A particle in a hexomino

· · A ·
· B C D
E F · ·

A to F are unit squares. Bound the lowest eigenvalue λ of the continuum −∇² in the lettered region, with ψ = 0 on its walls. Which shared edges matter most to the lower bound?

Bounds are rounded outwards (lower ones down, upper ones up). Gaps, losses and percentages come from the printed bounds.

Enlarging the region lowers λ, so the enclosing 4×3 box gives λ ≥ π²(1/16 + 1/9) ≥ 1.713. Rounding it into a disc of the same area 6 also lowers it (Faber–Krahn), so λ ≥ 2.4048²π/6 ≥ 3.028. Along a wall-to-wall chord of length ℓ, the kinetic energy is at least π²/ℓ² per unit probability. Summed over the axis-parallel chords through a point, 1/ℓ² is 1/9 + 1/4 = 13/36 in B and C; 1/4 + 1/4 = 1/2 in F; 1/9 + 1 = 10/9 in D; 1/4 + 1 = 5/4 in A and E. So λ ≥ 13π²/36 ≥ 3.564.

The inscribed 3×1 rectangle BCD gives λ ≤ 10π²/9 ≤ 10.97. A better trial state mixes the normalized ground states of four rectangles, each extended by zero: u₁ on BCD (3×1, level 10.97), u₂ on AC (1×2, level 12.34), u₃ on BF (1×2, level 12.34) and u₄ on EF (2×1, level 12.34). Where they overlap, (∫uᵢuⱼ, ∫∇uᵢ·∇uⱼ) is (0.429, 1.54) for u₁u₂; (0.214, 0.767) for u₁u₃; (0.360, 1.78) for u₃u₄. These are rounded to the safe side, and ψ = 10u₁ + 7u₂ + 4u₃ + 2u₄ has ∫ψ² ≥ 251.94 and ∫|∇ψ|² ≤ 2253.9, so λ ≤ 8.947.

Hersch's method gives each shared edge its own number p, and adds p∫ψ² over that edge to the energy on one side and −p∫ψ² on the other, which changes nothing in total. Each square then separates into intervals with these Robin coefficients at their ends (∞ at walls), and λ is at least the lowest square's level. The table gives each interval's two coefficients and its ground state, with rounded constants and coordinates measured within the square, and adds up the exact levels, each rounded down.

square | x ends: ground state | y ends: ground state | level ≥
A | (∞, ∞): sin(πx) | (−2, ∞): sinh(1.92(1−y)) | 9.86 − 3.67 = 6.19
B | (∞, 0.1): sin(1.63x) | (0.6, ∞): sin(1.88(1−y)) | 2.66 + 3.53 = 6.19
C | (−0.1, 2): sin(1.01(1−x) + 0.47) | (∞, 2): sin(2.29y) | 1.01 + 5.23 = 6.24
D | (−2, ∞): sinh(1.92(1−x)) | (∞, ∞): sin(πy) | −3.67 + 9.86 = 6.19
E | (∞, −2): sinh(1.92x) | (∞, ∞): sin(πy) | −3.67 + 9.86 = 6.19
F | (2, ∞): sin(2.29(1−x)) | (∞, −0.6): sin(1.05y) | 5.23 + 1.10 = 6.33

Hence λ ≥ 6.19, set by A, B, D and E. Subdividing tightens this. Each row below uses the optimal p on its grid for the lower bound, and Rayleigh–Ritz with piecewise biquadratic functions for the upper one. Graded parts grow as 1:3:5:… from both ends.

parts per side | numbers p | functions | lower | upper | gap/upper | time
1 | 5 | 11 | 6.24 | 7.87 | 21% | 10 ms
2 equal | 34 | 69 | 6.84 | 7.75 | 12% | 20 ms
4 equal | 164 | 329 | 7.24 | 7.68 | 5.7% | 30 ms
8 equal | 712 | 1425 | 7.45 | 7.65 | 2.6% | 90 ms
8 graded | 712 | 1425 | 7.532 | 7.627 | 1.2% | 90 ms
16 graded | 2960 | 5921 | 7.596 | 7.624 | 0.37% | 0.4 s

The certificate's 6.19 closes 65% of the gap between the chords' 3.564 and the upper bound 7.624.

The undivided squares give 6.245 with optimal p. Here one edge at a time is held at p = 0, a plain Neumann cut, and the others are re-optimized.

edge | size of its best p | λ ≥ | loss
A–C | 1.99 | 4.766 | 1.479
E–F | 1.99 | 5.469 | 0.776
C–D | 1.99 | 5.666 | 0.579
B–F | 0.64 | 5.767 | 0.478
B–C | 0.10 | 6.135 | 0.110